Coupled CH₃ tops in 2,5-dimethylfuran

In 2,5-dimethylfuran (SMILES Cc1ccc(C)o1), top 1 is a CH₃ on C and top 2 a CH₃ on C. Let φᵢ be top i's angle from the potential's minimum, right-handed about the bond that points out to it. With pᵢ = −i∂/∂φᵢ, yᵢ = 1 − cos 3φᵢ and sᵢ = sin 3φᵢ, the model on the torus is, in cm⁻¹,

H = 5.46p₁² + 5.46p₂² − 0.32p₁p₂ + 196y₁ + 196y₂ − y₁y₂ − 6s₁s₂.

The potential was fitted to MP2/def2-TZVP energies of relaxed structures (rms error 10 cm⁻¹), and the kinetic terms come from the moments of inertia; the rounded numbers define H. Each pᵢ is conserved modulo 3. Let E(σ₁,σ₂) be the lowest level with pᵢ ≡ σᵢ, and bound E(0,0), E(1,0), E(1,1) and E(1,−1) well enough to order them. All claims are about this model, not about experiment.

Bounds, including derived ones and the separated tops' levels, are rounded outwards (lower ones down, upper ones up), unless marked ≈. The percentage comes from the printed numbers.

First separate the tops, using −0.32p₁p₂ ≥ −0.16(p₁² + p₂²), −y₁y₂ ≥ −0.5(y₁² + y₂²) and −6s₁s₂ ≥ −3(s₁² + s₂²), with y² = 2y − s². Then H ≥ h₁ + h₂, with h₁ = 5.3p₁² + 195y₁ − 2.5s₁² and h₂ the same for top 2. Plane waves with a bounded tail give their two lowest levels from below: h₁ has 64.387 and 186.779 for σ = 0, and 64.398 and 186.397 for σ = ±1. The sum of the two tops' lowest levels bounds a sector's lowest level. The smaller sum with one top excited, β, bounds its next level.

sector | separable bound | β
(0,0) | 128.774 | 251.166
(1,0) | 128.785 | 250.784
(1,1) | 128.796 | 250.795
(1,−1) | 128.796 | 250.795

Against the upper bound E(0,0) ≤ 132.281735 found below, this is 3.51 too low (2.7% of E(0,0), in 300 ms), whereas the product state closest to the last Ritz vector below gives E(0,0) ≤ 132.28217, 0.00044 higher. Switching on one coupling at a time (uncertified), −0.32p₁p₂ moves the level by −0.013 and leaves a slack of 1.8; −y₁y₂ moves the level by −0.032 and leaves a slack of 0.056; −6s₁s₂ moves the level by −0.010 and leaves a slack of 1.6.

In waves with pᵢ = σᵢ + 3kᵢ, the diagonal is the kinetic energy plus 391, and the elements for a step in (p₁, p₂) are −97.5 for ±(3, 0), −97.5 for ±(0, 3), 1.25 for ±(3, 3) and −1.75 for ±(3, −3). Keep |kᵢ| ≤ M. The Ritz vector's mean and variance, evaluated exactly, go into Temple's inequality with β. In the table it first beats the separable bound at M = 3, where it is 132.3099 − 25.081/(251.166 − 132.3099) ≈ 132.099 for E(0,0). Differences between sectors are taken before the levels' bounds are rounded.

M | E(0,0) | E(1,0) − E(0,0) | E(1,1) − E(1,−1) | time
1 | [73, 160] | [−89, 90] | [−97, 97] | 8 ms
2 | [127.1, 133.8] | [−8, 8] | [−10, 10] | 10 ms
3 | [132.09, 132.31] | [−0.28, 0.25] | [−0.41, 0.41] | 30 ms
4 | [132.2794, 132.2820] | [0.0085, 0.0155] | [−0.007, 0.007] | 50 ms
5 | [132.281722, 132.281736] | [0.012725, 0.012767] | [−4.4×10⁻⁵, 4.2×10⁻⁵] | 70 ms
6 | [132.281734, 132.281735] | [0.012751, 0.012752] | [−1.44×10⁻⁶, −1.15×10⁻⁶] | 90 ms
7 | [132.281734, 132.281735] | [0.012751, 0.012752] | [−1.2978×10⁻⁶, −1.2972×10⁻⁶] | 100 ms

The sign of E(1,0) − E(0,0) is fixed at M = 4 and the sign of E(1,1) − E(1,−1) is fixed at M = 6. The last row's bounds also put E(1,1) − E(1,0) in [0.012750, 0.012751], so the order in 2,5-dimethylfuran is E(0,0) < E(1,0) < E(1,1) < E(1,−1). The splitting E(1,0) − E(0,0) is 382.26 to 382.30 MHz. For independent tops the splittings would add; here the mean of E(1,±1) departs from that by an amount in [−2.54×10⁻⁷, −2.53×10⁻⁷]. Alone, and uncertified, −0.32p₁p₂ would make E(1,1) − E(1,−1) equal to −1.3×10⁻⁶, and −6s₁s₂ to 4.6×10⁻¹¹.

Gaps and ratios use the printed bounds unless stated. Intermediate decimals and uncertified values are each rounded from full precision. The conclusions use the row M = 7.